CH⁶⁺ at a bond length of 0.4: a moment bootstrap for the energy, and which identities to add

An electron moves around two fixed nuclei on the z axis: A, of charge 6, at z = −0.2, and B, of charge 1, at z = 0.2. Its distances are a from A and b from B. E is the ground-state energy. In atomic units, without the constant Coulomb energy between A and B,
  H = −∇²/2 + V, with V = −6/a − 1/b.
A large variational calculation gives E ≈ −20.4806 (computed), and the continuum starts at 0. The task is to prove a lower bound without a basis set.

Use the prolate spheroidal coordinates λ = 5(a + b)/2 and μ = 5(a − b)/2, and let p = λ² − μ², so that λ ≥ 1, −1 ≤ μ ≤ 1 and V = 25μ/p − 35λ/p. The lowest state is unique and has no nodes, so it is a function of λ and μ. With Δ = ∇²,
  |∇λ|² = 25(λ² − 1)/p, |∇μ|² = 25(1 − μ²)/p, ∇λ·∇μ = 0, Δλ = 50λ/p, Δμ = −50μ/p.

Let ψ be the lowest state, ⟨X⟩ the mean of X with weight |ψ|², and g = ∇ ln ψ. For any function f, ⟨f(H − E)⟩ = 0, which after integrating by parts reads
  ⟨f|g|²/2 + f(V − E) − Δf/4⟩ = 0.
For any vector field Y, integrating by parts gives
  ⟨Y·g + div Y/2⟩ = 0,
where div(h∇v) = ∇h·∇v + hΔv. Here Y and ∇f must stay bounded near the charges, have no jumps, and grow at most like a power, so that no boundary term is left. The bootstrap keeps a few of these identities, forgets that they come from a wave function, and allows any probability distribution of the configuration and of g that satisfies them. The bound is the lowest energy of any allowed distribution. An identity that this distribution already satisfies can't improve it alone. One that it violates may not either, if other distributions tie with it. To prove a bound, add the identities with multipliers, so that f and Y become sums. Completing the square in g gives
  ⟨f(V − E) − Δf/4 + div Y/2 − |Y|²/(2f)⟩ ≤ 0, provided that f ≥ 0.
So if the function in these brackets is nowhere negative with E₀ in place of E, then (E − E₀)⟨f⟩ ≥ 0, and E ≥ E₀. “Proved” means that this was verified rigorously for all configurations by Bernstein subdivision. Proved bounds are rounded down, and the gaps and their percentages come from the bounds and E as printed. Limits are for ε → 0⁺, and a vanishing probability can still add to a mean that is large there. The distributions are rounded, so they meet even the kept identities only to within about 3% of their terms.

Each round scans a list of 20 simple identities for single additions, taking each f with its matching Y. It also looks for groups, by adding all the identities up to some degree and, if they gain, dropping the least useful in turn. It sets aside additions that gain too little, are numerically doubtful, or would bring more than 6 new identities or 17 in all. Of the rest it keeps the one with the largest estimate of ln(old gap/new gap)/(n + 1), even if another has a better bound. Here n is the number of identities added, and the gap is to the computed E. Any other additions shown are picked afterwards, and only if their bounds are worse and don't nearly tie. The tests on the distributions also come afterwards, and play no part in the choice.

Start with (1) and (2):
  (1) f = 1: ⟨|g|²⟩/2 + 25⟨μ/p⟩ − 35⟨λ/p⟩ − E = 0.
  (2) Y = ∇λ: ⟨∇λ·g⟩ + 25⟨λ/p⟩ = 0.
With f = 1 and Y = 2.4∇λ, E ≥ −72 is proved, which leaves a gap of 52 to the computed E.
The allowed distribution with the lowest energy is about this one (computed), which no wave function has:
  probability 1 at λ = 1/ε + 1, μ = 0 (far away, in the midplane), with g = −2.4∇λ
  probability 4.8ε at λ = 1, μ = ε − 1 (at A), with g = −2.4∇λ

Round 1. Some of the candidate identities, tested on this distribution with E = −72:
  (3) Y = ∇μ: ⟨∇μ·g⟩ − 25⟨μ/p⟩ = 0.
    Here the left side is 0 + 60.0 ≈ 60.0.
  (4) Y = μ∇μ: ⟨μ∇μ·g⟩ + 25⟨1/p⟩/2 − 75⟨μ²/p⟩/2 = 0.
    Here the left side is 0 + 30.0 − 90.0 ≈ −60.0.
  (5) Y = μ∇λ: ⟨μ∇λ·g⟩ + 25⟨λμ/p⟩ = 0.
    Here the left side is 0 − 60.0 ≈ −60.0.
  (6) f = λ: ⟨λ|g|²⟩/2 − 25⟨λ/p⟩/2 − 35⟨λ²/p⟩ + 25⟨λμ/p⟩ − E⟨λ⟩ = 0.
    Here the left side tends to +∞.
  (7) Y = λ∇λ: ⟨λ∇λ·g⟩ + 75⟨λ²/p⟩/2 − 25⟨1/p⟩/2 = 0.
    Here the left side tends to −∞.
  (8) Y = λ∇μ: ⟨λ∇μ·g⟩ − 25⟨λμ/p⟩ = 0.
    Here the left side is 0 + 60.0 ≈ 60.0.
Adding identities to those kept so far would give (computed):
  (3) and (4): E ≥ −21.0
  (5): no gain (meaning under about 1% of what is left to gain)
  (6) and (7): E ≥ −61.8
  (8): E ≥ −37.0
  (3): E ≥ −24.5
  (4): E ≥ −26.5
Keep (3) and (4). With f = 1 and Y = 1.26∇λ + (1.018 − 0.17μ)∇μ, E ≥ −21.02 is proved, which leaves a gap of 0.54.
The allowed distribution with the lowest energy is about this one (computed), which no wave function has:
  probability 0.91 at λ = 1.48, μ = −0.71 (0.15 from A), with g = −1.26∇λ − 1.14∇μ
  probability 0.09 at λ = 1.46, μ = 1 (on the axis, 0.092 from B), with g = −1.26∇λ − 0.848∇μ

Round 2. Some of the candidate identities, tested on this distribution with E = −21.02:
  (9) f = λμ: ⟨λμ|g|²⟩/2 + 25⟨λμ²/p⟩ − 35⟨λ²μ/p⟩ − E⟨λμ⟩ = 0.
    Here the left side is −15.4 + 13.0 + 23.4 − 17.3 ≈ 3.7.
  (10) Y = λμ∇λ: ⟨λμ∇λ·g⟩ + 75⟨λ²μ/p⟩/2 − 25⟨μ/p⟩/2 = 0.
    Here the left side is 17.1 − 25.1 + 3.8 ≈ −4.2.
  (5) as above.
    Here the left side is 11.5 − 11.3 ≈ 0.2.
  (11) Y = μ²∇μ: ⟨μ²∇μ·g⟩ + 25⟨μ/p⟩ − 50⟨μ³/p⟩ = 0.
    Here the left side is −3.84 − 7.59 + 5.68 ≈ −5.75.
  (12) Y = μ²∇λ: ⟨μ²∇λ·g⟩ + 25⟨λμ²/p⟩ = 0.
    Here the left side is −13.0 + 13.0 ≈ 0.0.
Adding identities to those kept so far would give (computed):
  (9) and (10): no gain
  (5): no gain
  (11): E ≥ −20.68
  (12): no gain
Keep (11). With f = 1 and Y = 1.245∇λ + (1.06 − 0.167μ − 0.06μ²)∇μ, E ≥ −20.69 is proved, which leaves a gap of 0.21.
The allowed distribution with the lowest energy is about this one (computed), which no wave function has:
  probability 0.735 at λ = 1.48, μ = −0.45 (0.21 from A), with g = −1.25∇λ − 1.12∇μ
  probability 0.23 at λ = 1.48, μ = −1 (on the axis, 0.096 from A), with g = −1.25∇λ − 1.17∇μ
  probability 0.035 at λ = 1.5, μ = 1 (on the axis, 0.10 from B), with g = −1.25∇λ − 0.833∇μ

Round 3. Some of the candidate identities, tested on this distribution with E = −20.69:
  (13) f = μ: ⟨μ|g|²⟩/2 + 25⟨μ/p⟩/2 − 35⟨λμ/p⟩ + 25⟨μ²/p⟩ − E⟨μ⟩ = 0.
    Here the left side is −9.8 − 4.1 + 17.2 + 7.4 − 10.9 ≈ −0.2.
  (5) as above.
    Here the left side is 12.3 − 12.3 ≈ 0.0.
  (7) as above.
    Here the left side is −32.6 + 48.6 − 7.4 ≈ 8.6.
  (14) f = μ²: ⟨μ²|g|²⟩/2 − 25⟨1/p⟩/2 + 75⟨μ²/p⟩/2 − 35⟨λμ²/p⟩ + 25⟨μ³/p⟩ − E⟨μ²⟩ = 0.
    Here the left side is 7.9 − 7.4 + 11.1 − 15.4 − 5.0 + 8.6 ≈ −0.2.
  (15) f = λ²: ⟨λ²|g|²⟩/2 + 25⟨1/p⟩/2 − 75⟨λ²/p⟩/2 − 35⟨λ³/p⟩ + 25⟨λ²μ/p⟩ − E⟨λ²⟩ = 0.
    Here the left side is 40.3 + 7.4 − 48.6 − 67.2 − 18.1 + 45.4 ≈ −40.8.
  (6) as above.
    Here the left side is 27.2 − 10.9 − 45.4 − 12.3 + 30.6 ≈ −10.8.
  (12) as above.
    Here the left side is −11.1 + 11.0 ≈ −0.1.
  (8) as above.
    Here the left side is −12.2 + 12.3 ≈ 0.1.
Adding identities to those kept so far would give (computed):
  (5) and (13): E ≥ −20.673
  (6) and (7): no gain
  (5), (7), (12), (13), (14) and (15): E ≥ −20.511
  (5): no gain
  (8): no gain
Keep (5), (7), (12), (13), (14) and (15). Leaving one of them out would give, for example (computed):
  (5), (7), (13), (14) and (15) alone: E ≥ −20.555
  (5), (7), (12), (13) and (15) alone: E ≥ −20.553
With f = 1 − 0.1065μ + 0.0037λ² − 0.1154μ² and Y = (1.2154 + 0.032λ − 0.13μ − 0.15μ²)∇λ + (1.0292 − 0.3767μ − 0.178μ²)∇μ, E ≥ −20.512 is proved, which leaves a gap of 0.031.
The allowed distribution with the lowest energy is about this one (computed), which no wave function has:
  probability 0.508 at λ = 1.3, μ = −0.51 (0.16 from A), with g = −1.25∇λ − 1.14∇μ
  probability 0.18 at λ = 2.58, μ = −0.39 (0.44 from A), with g = −1.26∇λ − 1.1∇μ
  probability 0.13 at λ = 1.33, μ = −1 (on the axis, 0.066 from A), with g = −1.24∇λ − 1.23∇μ
  probability 0.11 at λ = 2.5, μ = −1 (on the axis, 0.30 from A), with g = −1.26∇λ − 1.21∇μ
  probability 0.053 at λ = 2.9, μ = 0.6 (0.46 from B), with g = −1.27∇λ − 0.798∇μ
  probability 0.019 at λ = 1, μ = 0.73 (between A and B, 0.054 from B), with g = −1.24∇λ − 0.763∇μ

Round 4. Some of the candidate identities, tested on this distribution with E = −20.512:
  (16) Y = λ²∇μ: ⟨λ²∇μ·g⟩ − 25⟨λ²μ/p⟩ = 0.
    Here the left side is −18.0 + 18.6 ≈ 0.6.
  (6) as above.
    Here the left side is 32.6 − 10.9 − 45.9 − 12.5 + 35.8 ≈ −0.9.
  (8) as above.
    Here the left side is −12.0 + 12.5 ≈ 0.5.
  (17) f = μ³: ⟨μ³|g|²⟩/2 − 75⟨μ/p⟩/2 + 75⟨μ³/p⟩ − 35⟨λμ³/p⟩ + 25⟨μ⁴/p⟩ − E⟨μ³⟩ = 0.
    Here the left side is −5.8 + 13.1 − 16.6 + 11.3 + 5.7 − 6.1 ≈ 1.6.
  (18) Y = μ³∇λ: ⟨μ³∇λ·g⟩ + 25⟨λμ³/p⟩ = 0.
    Here the left side is 8.47 − 8.07 ≈ 0.40.
  (19) Y = λ²μ∇λ: ⟨λ²μ∇λ·g⟩ + 50⟨λ³μ/p⟩ − 25⟨λμ/p⟩ = 0.
    Here the left side is 40.4 − 59.1 + 12.5 ≈ −6.2.
Adding identities to those kept so far would give (computed):
  (16): E ≥ −20.510
  (6): E ≥ −20.510
  (8): E ≥ −20.510
  (17) and (18): E ≥ −20.497
  (19): E ≥ −20.509
Keep (17) and (18). Leaving one of them out would give, for example (computed):
  (17) alone: E ≥ −20.510
  (18) alone: no gain
With f = 1 − 0.0663μ + 0.0037λ² − 0.068μ² + 0.009μ³ and Y = (1.214 + 0.0323λ − 0.08μ − 0.09μ² + 0.012μ³)∇λ + (1.0524 − 0.2836μ − 0.1233μ²)∇μ, E ≥ −20.4977 is proved, which leaves a gap of 0.017.
One more round was tried, but did not end in a better proved bound.

With 13 identities, the gap is 0.033% of the first one, and 0.083% of the binding energy.